The order of 2 forms of C₄H₅N₂⁺, by two-sided energy bounds

A. Pyrazinium, C₄H₅N₂⁺, is the planar ring NH–CH–CH–N–CH–CH, numbered 1 to 6 in that order. The ring atoms lie on a circle in the yz plane, with z pointing from its centre to N1 and numbers increasing from +z towards +y, and outside bonds are radial. Its bonds, and their symmetric copies, are N1–C2 = 1.34, C2–C3 = 1.40, C3–N4 = 1.33, N–H = 1.01 and C–H = 1.09 Å. Its state is the lowest ¹A₁ in C₂v, from π₁² π₂² π₃².
B. Pyrimidinium, C₄H₅N₂⁺, is the planar ring NH–CH–N–CH–CH–CH, numbered 1 to 6 in that order. The ring atoms lie on a circle in the yz plane, with z pointing from its centre to N1 and numbers increasing from +z towards +y, and outside bonds are radial. It has N1–C2 = 1.35, C2–N3 = 1.31, N3–C4 = 1.34, C4–C5 = 1.41, C5–C6 = 1.39, C6–N1 = 1.35, N–H = 1.01 and C–H = 1.09 Å. Its state is the lowest ¹A′ in Cs, from π₁² π₂² π₃².

At each geometry Ĥ is the Coulomb Hamiltonian of 6 π electrons (36 more are frozen) in 6 orbitals: the highest occupied π orbitals of restricted Hartree–Fock in cc-pVDZ, and the virtual combinations that complete the STO-3G π space by largest overlap. Its rounded integrals define a finite-basis problem, not the continuum one. Bound the energy differences, in mEh, from k Lanczos steps on each Hartree–Fock (HF) determinant. Bounds are rounded outwards. Widths are taken from the printed bounds; other table entries, intermediate steps and diagnostics use unrounded values.

As exceptions, Ritz differences, bounds on differences and percentages based on them come from bounds that are already rounded. The percentage after “at least” is rounded down.

Count each spectrum from its own HF energy (−263.053 Eh for A), so that the first Lanczos element is a₁ = 0. Later diagonal elements are a_k, and off-diagonal ones b_k. β is the second level rounded down, proved by an untimed Cholesky factorization of the whole matrix with its lowest state lifted. Percentages are the largest uncertified weights of excitations.
form | HF energy | states | second level | β | largest part of b₁² | b₁ | a₂ | b₂
A | 0 | 95 | 34% π₃ → π₅ | 276 | 15% π₂ π₃ → π₄ π₅ | 241.05 | 864.93 | 396.92
B | −16.97344 | 175 | 54% π₃ → π₄ | 180 | 14% π₂ π₃ → π₄ π₅ | 230.85 | 900.71 | 397.94

The lowest Ritz value U is an upper bound, and Temple's U − σ²/(β − U) a lower one. Lehmann's, the best from the same moments, is the lowest level after adding the diagonal element that makes β an eigenvalue. Take k = 2. For B, U = 900.71/2 − √(900.71²/4 + 230.85²) ≈ −55.72, with the residual σ = 397.94×55.72/√(230.85² + 55.72²) = 93.37, so Temple gives −55.72 − 93.37²/235.72 ≈ −92.8. Lehmann's extra element is 180 + 397.94²/(900.71 − 180 + 230.85²/180) = 335.7, which gives −87.0. For A, U = 864.93/2 − √(864.93²/4 + 241.05²) ≈ −62.64, with the residual σ = 396.92×62.64/√(241.05² + 62.64²) = 99.83, so Temple gives −62.64 − 99.83²/338.64 ≈ −92.1. Lehmann's extra element is 276 + 396.92²/(864.93 − 276 + 241.05²/276) = 473.1, which gives −86.7.

To enclose the difference between A and B (uncertified, 9.290), start from that of the HF energies, add a bound on the first one's correlation energy, and subtract the opposite bound on the second's. The correlation energies shown use Lehmann's bound:
k | ms | correlation, B | correlation, A | Ritz difference (no bound) | Temple | Lehmann | width/difference
1 | 0.5 | [−296.1, 0] | [−210.6, 0] | 17.0 | [−193.7, 313.1] | [−193.7, 313.1] | 55
2 | 0.7 | [−87.0, −55.7] | [−86.7, −62.6] | 10.1 | [−19.5, 47.2] | [−14.1, 41.4] | 6.0
3 | 0.9 | [−69.4, −62.7] | [−75.5, −70.5] | 9.17 | [2.0, 18.4] | [4.1, 15.9] | 1.3
4 | 1 | [−66.3, −64.2] | [−73.4, −72.1] | 9.07 | [7.0, 12.5] | [7.7, 11.2] | 0.38
6 | 2 | [−65.15, −64.98] | [−72.771, −72.710] | 9.24 | [9.146, 9.544] | [9.182, 9.414] | 0.025
8 | 2 | [−65.074, −65.059] | [−72.750, −72.745] | 9.29 | [9.278, 9.313] | [9.282, 9.303] | 0.0023

Against the uncertified −65.06 and −72.75, the printed upper bounds at k = 4 are off by 0.86 and 0.65, which cancel to 0.21 in their difference. In the enclosure they add, along with Lehmann's 1.24 and 0.65, to 3.4 before its own rounding. The first row to prove that A lies above B is k = 3. Correlation within this space lowers the difference by at least 45%.

form | largest weights (uncertified) | correlation, k = 8 | above B | kJ/mol | CCSD(T), kJ/mol
A | 90% RHF and 1.8% π₂ π₃ → π₄ π₅ | [−72.750, −72.745] | [9.282, 9.303] | [24.36, 24.43] | 29.9
B | 91% RHF and 1.4% π₂ π₃ → π₄ π₅ | [−65.074, −65.059] | 0 | 0 | 0

The last column, uncertified, correlates the valence electrons in all of cc-pVDZ. It puts A 23% above the middle of its interval, an effect of the small space that the bounds do not cover.